Moments of a positive wave function for a sextic potential in three dimensions

(a) A particle in three dimensions has H = −∇² + V with V = r⁶ + 4r⁴ + 4r² (ħ²/2m = 1). E₀ is its lowest energy. Enclose E₀ by the method of Handy and Bessis, with no trial state.
(b) E₀ is its lowest energy with angular momentum ℓ = 2. The rest is as in (a).
(c) E₀ is its lowest energy with angular momentum ℓ = 3. The rest is as in (a).

Bounds are rounded outwards (lower ones down, upper ones up). Gaps and percentages come from the rounded numbers as printed.

(a) The ground state has no node, so work among radial states. Here ∇²ψ = ψ″ + 2ψ′/r, with weight r².

The lowest eigenfunction ψ is positive, so μₙ = (r²ⁿ e^(−r⁴/4 − r²), ψ) are moments of a positive measure; set μ₀ = 1. Moving H onto the test function gives Eμₙ = (H(r²ⁿ e^(−r⁴/4 − r²)), ψ), which fixes each next moment.

Eμ₀ = 6μ₀ + 5μ₁ gives μ₁ = (E − 6)/5. Now μ₁ ≥ 0, that is E ≥ 6.

Eμ₁ = −6μ₀ + 14μ₁ + 9μ₂ gives μ₂ = (E² − 20E + 114)/45. By Cauchy–Schwarz, μ₀μ₂ − μ₁² ≥ 0, that is −2E² + 4E + 123 ≥ 0. Its real zeros are near −6.91 and 8.9057. It is negative for E ≥ 8.91, so E₀ < 8.91.

Eμ₂ = −20μ₁ + 22μ₂ + 13μ₃ gives μ₃ = (E³ − 42E² + 734E − 3588)/585. By Cauchy–Schwarz, μ₁μ₃ − μ₂² ≥ 0, that is −2E⁴ + 44E³ + 355E² − 6324E + 12402 ≥ 0. Its real zeros are near −13.0, 2.35, 8.2913 and 24.4. It is negative on [6, 8.29], so E₀ > 8.29.

So 8.29 ≤ E₀ ≤ 8.91, a gap of 7.4% of the zero-point energy. Numerically (uncertified) E₀ ≈ 8.426. On the same scale the lower bounds 6.00 and 8.29 miss it by 29% and 1.6%, and the upper by 5.7%.

(b) Writing ψ = r²Yf(r), with Y a spherical harmonic, makes f a radial function in 7 dimensions, with ∇²f = f″ + 6f′/r and weight r⁶.

The lowest eigenfunction f is positive, so μₙ = (r²ⁿ e^(−r⁴/4 − r²), f) are moments of a positive measure; set μ₀ = 1. Moving H onto the test function gives Eμₙ = (H(r²ⁿ e^(−r⁴/4 − r²)), f), which fixes each next moment.

Eμ₀ = 14μ₀ + 9μ₁ gives μ₁ = (E − 14)/9. Now μ₁ ≥ 0, that is E ≥ 14.

Eμ₁ = −14μ₀ + 22μ₁ + 13μ₂ gives μ₂ = (E² − 36E + 434)/117. By Cauchy–Schwarz, μ₀μ₂ − μ₁² ≥ 0, that is −2E² + 20E + 679 ≥ 0. Its real zeros are near −14.1 and 24.092. It is negative for E ≥ 24.1, so E₀ < 24.1.

Eμ₂ = −36μ₁ + 30μ₂ + 17μ₃ gives μ₃ = (E³ − 66E² + 1982E − 19572)/1989. By Cauchy–Schwarz, μ₁μ₃ − μ₂² ≥ 0, that is −2E⁴ + 92E³ + 495E² − 41972E + 180026 ≥ 0. Its real zeros are near −21.3, 4.77, 21.7384 and 40.8. It is negative on [14, 21.73], so E₀ > 21.73.

So 21.73 ≤ E₀ ≤ 24.10, a gap of 10% of the height above the bottom of the well. Numerically (uncertified) E₀ ≈ 22.614. On the same scale the lower bounds 14.00 and 21.73 miss it by 38% and 3.9%, and the upper by 6.6%.

(c) Writing ψ = r³Yf(r), with Y a spherical harmonic, makes f a radial function in 9 dimensions, with ∇²f = f″ + 8f′/r and weight r⁸.

Eμ₀ = 18μ₀ + 11μ₁ gives μ₁ = (E − 18)/11. Now μ₁ ≥ 0, that is E ≥ 18.

Eμ₁ = −18μ₀ + 26μ₁ + 15μ₂ gives μ₂ = (E² − 44E + 666)/165. By Cauchy–Schwarz, μ₀μ₂ − μ₁² ≥ 0, that is −2E² + 28E + 1233 ≥ 0. Its real zeros are near −18.8 and 32.797. It is negative for E ≥ 32.8, so E₀ < 32.8.

Eμ₂ = −44μ₁ + 34μ₂ + 19μ₃ gives μ₃ = (E³ − 78E² + 2822E − 34524)/3135. By Cauchy–Schwarz, μ₁μ₃ − μ₂² ≥ 0, that is −2E⁴ + 116E³ + 649E² − 83124E + 446958 ≥ 0. Its real zeros are near −26.4, 5.91, 29.063 and 49.4. It is negative on [18, 29], so E₀ > 29.

So 29.0 ≤ E₀ ≤ 32.8, a gap of 12% of the height above the bottom of the well. Numerically (uncertified) E₀ ≈ 30.70. On the same scale the lower bounds 18.0 and 29.0 miss it by 41% and 5.5%, and the upper by 6.8%.